Bounds along a uniform stretch of HeH₃³⁺ (regular tetrahedron)

Two electrons move in the continuum around fixed nuclei: He, H(1), H(2) and H(3) form a regular tetrahedron of edge R. In atomic units Ĥ = h₁ + h₂ + 1/r₁₂ + 9/R, with h = −∇²/2 − 2/r_He − 1/r_H(1) − 1/r_H(2) − 1/r_H(3), and the last term of Ĥ is the Coulomb energy among the centres. A third electron is also added, with its own h and repulsions. The point group is C3v, with He at (0, 0, 0.49)R, H(1) at (0.58, 0, −0.33)R, H(2) at (−0.29, 0.50, −0.33)R and H(3) at (−0.29, −0.50, −0.33)R. Enclose the lowest singlet, triplet, doublet and quartet at R = 1, 1.5 and 3, and the two-electron levels between those sizes.

Bounds are rounded outwards (lower ones down, upper ones up), with a²L rounded down and the tangents' coefficients up. Gaps come from the printed numbers.

Certified lower bounds on the lowest few levels of h are:

R | 1a₁ | 2a₁ | 1e | 3a₁
1 | −5.242 | −3.092 | −2.690 | −1.951
1.5 | −4.154 | −2.852 | −2.375 | −1.683
3 | −3.0129 | −2.0383 | −1.7277 | −1.2911

The electrons' repulsion is positive, so filling those levels gives a lower bound, called bare. Bazley's bound restores part of the repulsion, by the Cauchy–Schwarz inequality 1/r₁₂ ≥ (Q r₁₂ Q)⁻¹ on a set Q of orbital pairs. Correlated Gaussians give the upper bound. If that lies below Bazley's bound ρ on the next level of the same symmetry (or a later one, if several are treated together), their residual, weighted by the inverse kinetic energy, gives a third lower bound (Temple and Lehmann). The lowest singlet has no node and so is totally symmetric, while for other spins the lower bounds are taken over every symmetry and Gaussians are tried in the likeliest. The leading configurations' weights are uncertified. These first tables omit the Coulomb energy among the centres, and give in brackets the gap to the upper bound as a share of the trial function's mean electron repulsion W.

R | lowest singlet found | W | bare | Bazley | ρ | best enclosure
1 | ¹A₁ (1a₁)² 97% | 1.146 | −10.484 | −9.307 (5.4%) | −7.29 | [−9.2456800, −9.2456531] (0.0023%)
1.5 | ¹A₁ (1a₁)² 94%, 1a₁ 2a₁ 3% | 0.920 | −8.308 | −7.329 (5.9%) | −6.106 | [−7.2746516, −7.2745893] (0.0068%)
3 | ¹A₁ (1a₁)² 81%, 1a₁ 2a₁ 15% | 0.828 | −6.0258 | −5.0471 (7.7%) | −4.596 | [−4.983297, −4.983175] (0.015%)

R | lowest triplet found | W | bare | Bazley | ρ | best enclosure
1 | ³A₁ 1a₁ 2a₁ 99% | 0.739 | −8.334 | −7.579 (1.9%) | −6.658 | [−7.565377, −7.565195] (0.025%)
1.5 | ³A₁ 1a₁ 2a₁ 99% | 0.604 | −7.006 | −6.391 (2.0%) | −5.369 | [−6.3789150, −6.3788239] (0.015%)
3 | ³A₁ 1a₁ 2a₁ 98% | 0.369 | −5.0512 | −4.6682 (1.0%) | −3.933 | [−4.6644325, −4.6643697] (0.017%)

R | lowest doublet found | W | bare | Bazley | ρ | best enclosure
1 | ²A₁ | 2.592 | −13.576 | −10.807 (3.8%) | −10.218 | [−10.7395, −10.7079] (1.2%)
1.5 | ²A₁ | 2.164 | −11.160 | −8.850 (4.4%) | −8.116 | [−8.8239, −8.7550] (3.2%)
3 | ²A₁ | 1.615 | −8.0641 | −6.307 (5.3%) | −5.853 | [−6.2761, −6.2212] (3.4%)

R | lowest quartet found | W | bare | Bazley | ρ | best enclosure
1 | ⁴E | 1.953 | −11.024 | −8.945 (1.6%) | −8.211 | [−8.9439, −8.9139] (1.5%)
1.5 | ⁴E | 1.639 | −9.381 | −7.663 (2.2%) | −7.021 | [−7.663, −7.6269] (2.2%)
3 | ⁴E | 1.025 | −6.7789 | −5.702 (1.2%) | −5.269 | [−5.702, −5.6893] (1.2%)

R | triplet − singlet with Bazley's bounds | with the best
1 | [1.6666531, 1.741805] | [1.6802761, 1.6804850]
1.5 | [0.8835893, 0.9501761] | [0.8956743, 0.8958277]
3 | [0.314975, 0.3827303] | [0.3187425, 0.3189273]

Scaling lengths by R turns R²Ĥ into a kinetic energy plus R times a fixed potential, so for the total energy R²E is concave. At each size a, adding the centres' unrounded energy gives totals L ≤ E ≤ U. Chords of a²L bound R²E from below, and the trial function, of kinetic energy T, gives the tangent a²T + a(U − T)R from above. U is raised by 0.0001, which covers the rounding of T for R ≥ a/2.

a | singlet [L, U] | T | a²L | tangent | halfway to the next size
1 | [−0.2457, −0.2455] | 3.9050 | −0.2457 | 3.9050 − 4.1505R | E(1.25) ∈ [−1.00, −0.82]
1.5 | [−1.2747, −1.2744] | 2.9452 | −2.8681 | 6.6267 − 6.3294R | E(2.25) ∈ [−2.05, −1.50]
3 | [−1.9833, −1.9830] | 2.6836 | −17.8497 | 24.1524 − 13.9998R | —

a | triplet [L, U] | T | a²L | tangent | halfway to the next size
1 | [1.4346, 1.4350] | 4.5234 | 1.4346 | 4.5234 − 3.0884R | E(1.25) ∈ [0.18, 0.41]
1.5 | [−0.3790, −0.3787] | 3.5839 | −0.8528 | 8.0638 − 5.9439R | E(2.25) ∈ [−1.57, −1.07]
3 | [−1.6645, −1.6642] | 2.5780 | −14.9805 | 23.2020 − 12.7266R | —